Testing the textbook uncertainty estimate for a Coulomb potential with a 1/r³ core in two dimensions

(a) A particle in two dimensions has H = −∇² + V with V = 1/(2r³) − 20/r (ħ²/2m = 1). E₀ is its lowest energy. The kinetic energy here is at least 1/⟨r²⟩. Let C be the minimum over s > 0 of F = 1/s² + V(s). Prove or refute the claim E₀ ≥ C.
(b) E₀ is its lowest energy with angular momentum ℓ = 1. The kinetic energy here is at least 4/⟨r²⟩. Let C be the minimum over s > 0 of F = 4/s² + V(s). The rest is as in (a).
(c) E₀ is its lowest energy with angular momentum ℓ = 2. The kinetic energy here is at least 9/⟨r²⟩. Let C be the minimum over s > 0 of F = 9/s² + V(s). The rest is as in (a).

Bounds, including those on C, are rounded outwards (lower ones down, upper ones up). Gaps and percentages come from the rounded numbers as printed.

(a) The ground state has no node, so work among radial states. Here ∇²ψ = ψ″ + ψ′/r, with weight r.

Jensen's inequality would settle it if V were convex in r², but −20/r is concave in it. Here F = −20/s + 1/s² + 1/(2s³), and
  s³(F + 188/5) = 188s³/5 − 20s² + s + 1/2 = (s − 1/3)²(188s/5 + 71/30) + (27/10)(s − 8/27)² ≥ 0
while F(1/3) = −60 + 9 + 27/2 = −75/2 = −37.5. So C is at most that, and at least −188/5 = −37.6.

For real W(r), integrating ‖ψ′ + Wψ‖² by parts gives H = A†A + U, with A = d/dr + W and U = V + div W − W², where div W = W′ + W/r (it is enough to treat ψ that vanish near r = 0). As A†A ≥ 0, E₀ ≥ inf U, and a number lies under U if the difference can be written with no negative term. With W = b + a/r, U = −b² + (−2ab + b − 20)/r − a²/r² + 1/(2r³), and inf U is largest near a = −1.76 and b = 5.49. For W = 11/2 − 3/(2r),
  div W = 11/(2r) and W² = 121/4 − 33/(2r) + 9/(4r²)
  U = −121/4 + 2/r − 9/(4r²) + 1/(2r³)
  r³(U + 95/3) = 17r³/12 + 2r² − 9r/4 + 1/2 = (r − 1/3)²(17r/12 + 17/18) + 2(r − 4/9)² ≥ 0
so E₀ ≥ −95/3 > −31.67. That exceeds C, so the claim is true here.

Upper bound. The mean energy of any trial state is at least E₀. Take ψ = φ = r^(5/2) e^(−13r/2), so that ψ′/φ = 5/(2r) − 13/2. Averaging over the normalized φ², ⟨rⁿ⁺¹⟩/⟨rⁿ⟩ = (n + 7)/13, so ⟨1/r³⟩ = 2197/120, ⟨1/r²⟩ = 169/30 and ⟨1/r⟩ = 13/6. Then
  kinetic = ⟨169/4 − 65/(2r) + 25/(4r²)⟩ = 169/4 − 845/12 + 845/24 = 169/24
  potential = ⟨−20/r + 1/(2r³)⟩ = −130/3 + 2197/240 = −8203/240
and E₀ ≤ 169/24 − 8203/240 = −2171/80 < −27.13.

So −31.67 ≤ E₀ ≤ −27.13, a gap of 21% of the zero-point energy (21.4). Numerically (uncertified) E₀ ≈ −27.273. On the same scale the lower bound misses it by 21%, and the upper by 0.67%. C ≈ −37.511 lies below the numerical E₀ by 48% of that scale.

(b) Writing ψ = re^(iθ)f(r) makes f a radial function in 4 dimensions, with ∇²f = f″ + 3f′/r and weight r³.

Jensen's inequality would settle it if V were convex in r², but −20/r is concave in it. Here F = −20/s + 4/s² + 1/(2s³), and
  s³(F + 61/3) = 61s³/3 − 20s² + 4s + 1/2 = (s − 11/20)²(61s/3 + 11/30) + 2(s − 699/1600)² + 28277/3840000 ≥ 0
while F(1/2) = −40 + 16 + 4 = −20. So C is at most that, and at least −61/3 > −20.34.

Take f = φ = r^(3/2) e^(−11r/2), so that f′/φ = 3/(2r) − 11/2. Averaging over the normalized φ², ⟨rⁿ⁺¹⟩/⟨rⁿ⟩ = (n + 7)/11, so ⟨1/r³⟩ = 1331/120, ⟨1/r²⟩ = 121/30 and ⟨1/r⟩ = 11/6. Then
  kinetic = ⟨121/4 − 33/(2r) + 9/(4r²)⟩ = 121/4 − 121/4 + 363/40 = 363/40
  potential = ⟨−20/r + 1/(2r³)⟩ = −110/3 + 1331/240 = −7469/240
and E₀ ≤ 363/40 − 7469/240 = −5291/240 < −22.04. That is less than C, so the claim is false.

A valid lower bound. For real W(r), integrating ‖f′ + Wf‖² by parts gives H = A†A + U, with A = d/dr + W and U = V + div W − W², where div W = W′ + 3W/r (it is enough to treat f that vanish near r = 0). With W = b + a/r, U = −b² + (−2ab + 3b − 20)/r + (2a − a²)/r² + 1/(2r³), and inf U is largest near a = −0.891 and b = 4.88. For W = 24/5 − 4/(5r),
  div W = 72/(5r) − 8/(5r²) and W² = 576/25 − 192/(25r) + 16/(25r²)
  U = −576/25 + 52/(25r) − 56/(25r²) + 1/(2r³)
  r³(U + 601/25) = r³ + 52r²/25 − 56r/25 + 1/2 = r(r − 2/5)² + (72/25)(r − 5/12)² ≥ 0
so E₀ ≥ −601/25 = −24.04.

So −24.04 ≤ E₀ ≤ −22.04, a gap of 9.0% of the binding energy. Numerically (uncertified) E₀ ≈ −22.137. On the same scale the lower bound misses it by 8.6%, and the upper by 0.44%. C ≈ −20.144 lies above the numerical E₀ by 9.0% of that scale.

(c) Writing ψ = r²e^(2iθ)f(r) makes f a radial function in 6 dimensions, with ∇²f = f″ + 5f′/r and weight r⁵.

Jensen's inequality would settle it if V were convex in r², but −20/r is concave in it. Here F = −20/s + 9/s² + 1/(2s³), and
  s³(F + 85/8) = 85s³/8 − 20s² + 9s + 1/2 = (85/8)s(s − 19/20)² + (3/16)(s − 8/5)² + 7s/640 + 1/50 ≥ 0
while F(1) = −20 + 9 + 1/2 = −21/2 = −10.5. So C is at most that, and at least −85/8 > −10.63.

Take f = φ = r e^(−9r/2), so that f′/φ = 1/r − 9/2. Averaging over the normalized φ², ⟨rⁿ⁺¹⟩/⟨rⁿ⟩ = (n + 8)/9, so ⟨1/r³⟩ = 243/70, ⟨1/r²⟩ = 27/14 and ⟨1/r⟩ = 9/7. Then
  kinetic = ⟨81/4 − 9/r + 1/r²⟩ = 81/4 − 81/7 + 27/14 = 297/28
  potential = ⟨−20/r + 1/(2r³)⟩ = −180/7 + 243/140 = −3357/140
and E₀ ≤ 297/28 − 3357/140 = −468/35 < −13.37. That is less than C, so the claim is false.

A valid lower bound. For real W(r), integrating ‖f′ + Wf‖² by parts gives H = A†A + U, with A = d/dr + W and U = V + div W − W², where div W = W′ + 5W/r (it is enough to treat f that vanish near r = 0). With W = b + a/r, U = −b² + (−2ab + 5b − 20)/r + (4a − a²)/r² + 1/(2r³), and inf U is largest near a = −0.361 and b = 3.71. For W = 11/3 − 1/(3r),
  div W = 55/(3r) − 4/(3r²) and W² = 121/9 − 22/(9r) + 1/(9r²)
  U = −121/9 + 7/(9r) − 13/(9r²) + 1/(2r³)
  r³(U + 111/8) = 31r³/72 + 7r²/9 − 13r/9 + 1/2 = (r − 2/3)²(31r/72 + 19/54) + (r − 7/12)² + 13/3888 ≥ 0
so E₀ ≥ −111/8 > −13.88.

So −13.88 ≤ E₀ ≤ −13.37, a gap of 3.8% of the binding energy. Numerically (uncertified) E₀ ≈ −13.417. On the same scale the lower bound misses it by 3.5%, and the upper by 0.35%. C ≈ −10.506 lies above the numerical E₀ by 22% of that scale.